From DQG towards DQG+T1+T2, one inequality at a time: GeP at 3 Å, (7e, 7o)

The bond is stretched from 2.04 to 3 Å. H is the Coulomb Hamiltonian of 7 electrons in the 7 natural orbitals of a ²B₁ CASSCF/cc-pVDZ solution, with 20 inner orbitals (11 a₁, 1 a₂, 4 b₁, 4 b₂) kept full. This finite model is defined by its integrals in double precision, and its lower bounds say nothing about the continuum.

Orbitals (C2v labels; main atomic weights):
1 (a₁): Ge 4sσ
2 (a₁): σ; P 3p 54%, Ge 4p 44%
3 (b₂): π; P 3p 53%, Ge 4p 47%
4 (b₁): P 3pπ
5 (b₂): π*; Ge 4p 53%, P 3p 47%
6 (a₁): σ*; Ge 4p 55%, P 3p 41%
7 (b₁): Ge 4pπ

The determinant Φ with occupations |2221000⟩ and unpaired spins up lies at −2415.9054 hartree. E is H's lowest doublet eigenvalue, in millihartree (mEh) from there, and −E will be called the correlation energy. Starting from the DQG lower bound, how much does each short violated inequality of type T1 or T2 buy?

Energy bounds are rounded outwards (lower ones down, upper ones up). The gaps and percentages that follow come from the printed numbers.

⟨H⟩ is linear in the one- and two-electron density matrices (the moments), so its minimum under conditions that every state obeys is a lower bound, here certified in interval arithmetic. The minimizing moments are called the optimum. With annihilators a, occupations n = a†a and their total N, ⟨B†B⟩ ≥ 0 for any linear combination B of monomials aa (D), a†a† (Q) or a†a (G). For aaa (T1) or a†aa (T2), the three-electron terms cancel in ⟨B†B + BB†⟩ ≥ 0. With S_z = S = 1/2, the sum rules are ⟨X(N↑ − 4)⟩ = ⟨X(N↓ − 3)⟩ = ⟨XS₊⟩ = 0 for X = 1 or a†a.

Full CI (196 ²B₁ functions) gives a state Ψ with the leading weights |2221000⟩ 0.561, |2201200⟩ 0.160, |2211100⟩ 0.132, |2111110⟩ 0.039, |2021020⟩ 0.028, |2121010⟩ 0.018 and occupations 1.961, 1.813, 1.433, 0.997, 0.568, 0.184, 0.044. With such a weight, Φ may lie well above the Hartree–Fock determinant, which would make relative gaps look smaller. Ψ proves E ≤ −133.195 and is numerically exact, so a lower bound's gap to that is its own slack. DQG gives E ≥ −145.84, a gap of 9.5% of the correlation energy, and DQG+T1+T2 gives E ≥ −134.276 (0.81%, in 3.7 s). Each step below finds a few monomials that expose a violation in the last optimum, imposes the condition on all their combinations (a small block of its matrix), and minimizes again. Progress is given as a share of the way from DQG to DQG+T1+T2. Moments are uncertified, and those of the DQG optimum include the occupations 1.931, 1.797, 1.453, 1.014, 0.537, 0.181, 0.088.

Step 1. The optimum violates T1 on orbitals 4 [P 3pπ] and 7 [Ge 4pπ]. For B = a₇↑a₄↓a₄↑ (braces are anticommutators), {B†, B} = n₄↑n₄↓n₇↑ + (1−n₄↑)(1−n₄↓)(1−n₇↑) = 1 − n₄↑ − n₄↓ − n₇↑ + n₄↑n₄↓ + n₄↑n₇↑ + n₄↓n₇↑ has the mean 0.001 in Ψ, but −0.011 in that optimum. Then E ≥ −145.78, up by 0.06, and 0.5% of the way.

Step 2. The optimum violates T1 on orbitals 1 [Ge 4sσ], 3 [π], 5 [π*] and 7 [Ge 4pπ]. Take B₁ = a₇↑a₃↓a₁↑ and B₂ = a₇↓a₅↑a₁↑.
rounded mean of | Ψ | after step 1
{B₁†, B₁} = n₁↑n₃↓n₇↑ + (1−n₁↑)(1−n₃↓)(1−n₇↑) = 1 − n₁↑ − n₃↓ − n₇↑ + n₁↑n₃↓ + n₁↑n₇↑ + n₃↓n₇↑ | 0.005 | 0.023
{B₂†, B₂} = n₁↑n₅↑n₇↓ + (1−n₁↑)(1−n₅↑)(1−n₇↓) | 0.002 | 0.006
{B₁†, B₂} = [n₁↑ + (1−n₁↑)]a†₃↓a†₇↑a₇↓a₅↑ = a†₃↓a†₇↑a₇↓a₅↑ | 0.000 | 0.026
In the last column the cross term's size exceeds the Cauchy–Schwarz limit √(0.023×0.006) = 0.012. For B = B₁ − B₂, ⟨B†B + BB†⟩ = 0.023 + 0.006 − 2×0.026 = −0.023, against 0.007 in Ψ. Then E ≥ −145.68, up by 0.10, and 1.4% of the way.

Step 3. The optimum violates T2 on orbitals 3 [π], 5 [π*] and 7 [Ge 4pπ]. Take B₁ = a†₇↓a₇↑a₃↑ and B₂ = a†₇↓a₇↑a₅↑.
rounded mean of | Ψ | after step 2
{B₁†, B₁} = n₃↑n₇↑(1−n₇↓) + (1−n₃↑)(1−n₇↑)n₇↓ = n₇↓ + n₃↑n₇↑ − n₃↑n₇↓ − n₇↑n₇↓ | 0.002 | 0.018
{B₂†, B₂} = n₅↑n₇↑(1−n₇↓) + (1−n₅↑)(1−n₇↑)n₇↓ | 0.001 | −0.002
{B₁†, B₂} = [n₇↑(1−n₇↓) − (1−n₇↑)n₇↓]a†₃↑a₅↑ = (n₇↑ − n₇↓)a†₃↑a₅↑ | −0.001 | 0.016
The last column's −0.002 for B₂ is already impossible, and the cross term makes it worse. For B = B₁ − B₂, ⟨B†B + BB†⟩ = 0.018 − 0.002 − 2×0.016 = −0.016, against 0.005 in Ψ. Then E ≥ −145.63, up by 0.05, and 1.8% of the way.

Step 4. The optimum violates T2 on orbitals 4 [P 3pπ] and 7 [Ge 4pπ]. For B = a†₇↑a₇↓a₄↓, {B†, B} = n₄↓(1−n₇↑)n₇↓ + (1−n₄↓)n₇↑(1−n₇↓) = n₇↑ − n₄↓n₇↑ + n₄↓n₇↓ − n₇↑n₇↓ has the mean 0.003 in Ψ, but −0.009 in that optimum. Then E ≥ −145.61, up by 0.02, and 2.0% of the way.

Step 5. The optimum violates T2 on orbitals 1 [Ge 4sσ] and 4 [P 3pπ]. For B = a†₁↑a₄↓a₁↓, {B†, B} = (1−n₁↑)n₁↓n₄↓ + n₁↑(1−n₁↓)(1−n₄↓) = n₁↑ − n₁↑n₁↓ − n₁↑n₄↓ + n₁↓n₄↓ has the mean 0.003 in Ψ, but −0.007 in that optimum. Then E ≥ −145.58, up by 0.03, and 2.2% of the way.

Step 6. The optimum violates T1 on orbitals 1 [Ge 4sσ], 6 [σ*] and 7 [Ge 4pπ]. For B = a₇↓a₆↑a₁↓, {B†, B} = n₁↓n₆↑n₇↓ + (1−n₁↓)(1−n₆↑)(1−n₇↓) = 1 − n₁↓ − n₆↑ − n₇↓ + n₁↓n₆↑ + n₁↓n₇↓ + n₆↑n₇↓ has the mean 0.001 in Ψ, but −0.007 in that optimum. Then E ≥ −145.55, up by 0.03, and 2.5% of the way.

Step 7. The optimum violates T1 on orbitals 2 [σ], 4 [P 3pπ] and 6 [σ*]. Take B₁ = a₆↓a₆↑a₄↑ and B₂ = a₆↑a₄↓a₂↑.
rounded mean of | Ψ | after step 6
{B₁†, B₁} = n₄↑n₆↑n₆↓ + (1−n₄↑)(1−n₆↑)(1−n₆↓) = 1 − n₄↑ − n₆↑ − n₆↓ + n₄↑n₆↑ + n₄↑n₆↓ + n₆↑n₆↓ | 0.142 | 0.152
{B₂†, B₂} = n₂↑n₄↓n₆↑ + (1−n₂↑)(1−n₄↓)(1−n₆↑) | 0.031 | 0.011
{B₁†, B₂} = −[n₆↑ + (1−n₆↑)]a†₄↑a†₆↓a₄↓a₂↑ = −a†₄↑a†₆↓a₄↓a₂↑ | −0.060 | −0.055
In the last column the cross term's size exceeds the Cauchy–Schwarz limit √(0.152×0.011) = 0.041. For B = B₁ + 2B₂, ⟨B†B + BB†⟩ = 0.152 + 4×0.011 − 4×0.055 = −0.024, against 0.026 in Ψ. Then E ≥ −145.52, up by 0.03, and 2.8% of the way.

Step 8. The optimum violates T2 on orbitals 2 [σ], 4 [P 3pπ], 6 [σ*] and 7 [Ge 4pπ]. Take B₁ = a†₆↑a₇↑a₄↓ and B₂ = a†₂↑a₄↓a₄↑.
rounded mean of | Ψ | after step 7
{B₁†, B₁} = n₄↓(1−n₆↑)n₇↑ + (1−n₄↓)n₆↑(1−n₇↑) = n₆↑ − n₄↓n₆↑ + n₄↓n₇↑ − n₆↑n₇↑ | 0.075 | 0.074
{B₂†, B₂} = (1−n₂↑)n₄↑n₄↓ + n₂↑(1−n₄↑)(1−n₄↓) | 0.003 | 0.000
{B₁†, B₂} = −[n₄↓ + (1−n₄↓)]a†₂↑a†₇↑a₆↑a₄↑ = −a†₂↑a†₇↑a₆↑a₄↑ | −0.009 | −0.024
In the last column B₂ has a mean square of about zero, which by Cauchy–Schwarz leaves no room for such a cross term. For B = B₁ + 3B₂, ⟨B†B + BB†⟩ = 0.074 + 9×0.000 − 6×0.024 = −0.070, against 0.048 in Ψ. Then E ≥ −145.50, up by 0.02, and 2.9% of the way.

Some later steps, taken in the same way:
step | type | the block's lowest eigenvalue | E ≥ | of the way | gap over −E
10 | T2 | −0.0064 | −145.45 | 3.4% | 9.2%
15 | T1 | −0.0050 | −145.09 | 6.5% | 8.9%
20 | T2 | −0.0086 | −144.95 | 7.7% | 8.8%
30 | T1 | −0.0046 | −144.61 | 11% | 8.6%
40 | T2 | −0.0050 | −144.39 | 13% | 8.4%

At step 10, withdrawing the block of step 1, 2, 3, 4, 5, 6, 7 or 8 would cost 0.07, 0.12, 0.10, 0.01, 0.02, 0.06, 0.03 or 0.02 mEh. After step 40, the whole matrices still have an eigenvalue of −0.022 in T1 and −0.033 in T2.